Rydberg blockade on a 9-site fragment of the face-centred cubic lattice, at detuning Δ = 0

Among 9 atoms, the blockaded pairs are 1–3, 1–4, 1–6, 1–8, 2–5, 2–7, 2–9, 3–5, 3–7, 3–8, 4–6, 4–8, 5–7, 5–9, 6–8, 7–9. No such pair may be doubly excited. In units of half the Rabi frequency, H = −Σ σˣᵢ − Δk on the allowed configurations, where k counts excited atoms and Δ = 0. Bound the lowest energy E₀.

Bounds, including those on Hψ/ψ, ⟨k⟩ and the cliques' levels, are rounded outwards (lower ones down, upper ones up). Widths come from the printed bounds.

Keeping the blockade only inside the cliques {1,4,6,8}, {2,5,7,9}, {3} enlarges the space, which can only lower the energy. Each clique is then a superatom whose drive grows as √size, with lowest level −√4 = −2 and −√1 = −1, so E₀ ≥ −2×2 − 1 = −5.

Off-diagonal elements are ≤ 0, so E₀ ≥ min Hψ/ψ for any ψ > 0 (Barta). The N(k) configurations with k excitations leave at most F(k) atoms free to be excited. Take ψ = 0.58ᵏ. Then Hψ/ψ (last column) is lowest for an excited set that leaves the most free:
k | N | such a set | its free atoms | F | −k/0.58 − 0.58F ≥
0 | 1 | {} | {1…9} | 9 | −5.22
1 | 9 | {2} | {1,3,4,6,8} | 5 | −4.63
2 | 20 | {2,3} | {4,6} | 2 | −4.61
3 | 4 | {2,3,4} | {} | 0 | −5.18
So this ψ gives E₀ ≥ −5.22. From above, ψ = 0.5ᵏ weights the rows by N×0.25ᵏ ≈ 1, 2.25, 1.25, 0.0625. The unrounded weights give ⟨k⟩ ≥ 1.082, so E₀ ≤ −(2/0.5)⟨k⟩ ≤ −4.32.

Now let ψ be any function of k. Barta gives E₀ ≥ −4.76 if every ratio r(k) = ψ(k+1)/ψ(k) has F(k)r(k) ≤ 4.76 − k/r(k−1). Rounding each down:
  r(0) = 4.76/9 → 0.528
  r(1) = (4.76 − 1/0.528)/5 → 0.573
  r(2) = (4.76 − 2/0.573)/2 → 0.634
and finally 4.76 − 3/0.634 ≈ 0.028 ≥ 0. This is a tridiagonal eigenproblem with squared off-diagonals (k+1)F(k) = 9, 10, 6. Rayleigh's upper bound replaces F(k) by its mean (k+1)N(k+1)/N(k), giving 9, 2²×20/9 ≈ 8.89, 3²×4/20 ≈ 1.80.

Or each excited atom brings its own factor:
atoms | neighbours | factor | true occupation ≈
2, 4, 6, 9 | 2: {5,7,9} | 0.57 | 0.17
1, 5, 7, 8 | 1: {3,4,6,8} | 0.42 | 0.07
3 | 3: {1,5,7,8} | 0.8 | 0.21
Of the 34 configurations, none is worse than the first of these three:
  {1,5} excited, none free: −2/0.42 ≥ −4.762
  none excited, all free: −4×0.42 − 4×0.57 − 0.8 ≥ −4.760
  {2,3,4} excited, none free: −2/0.57 − 1/0.8 ≥ −4.759
So E₀ ≥ −4.762, against −5.22 with one factor.

Barta's and Rayleigh's bounds, each optimized separately, with parameters counted after symmetry and widths relative to the 4.3881 that driving provably gains:
  ψ(k), from the two tridiagonal eigenvalues (3 parameters): [−4.7552, −4.3391], 9.5%
  a factor per excited atom (3 parameters): [−4.7600, −4.3759], 8.8%
  × a function of k (5 parameters): [−4.5117, −4.3818], 3.0%
  × a factor per free atom (7 parameters): [−4.4040, −4.3878], 0.37%
  eigenvector (all 34 configurations): [−4.3882, −4.3881]

Elsewhere ψ(k) gives [−1.88, −1.83] at Δ = −4, [−8.40, −7.40] at Δ = 2 and [−60.30, −60.09] at Δ = 20. For large Δ the ends approach −3Δ − 6/Δ and −3Δ − 1.80/Δ.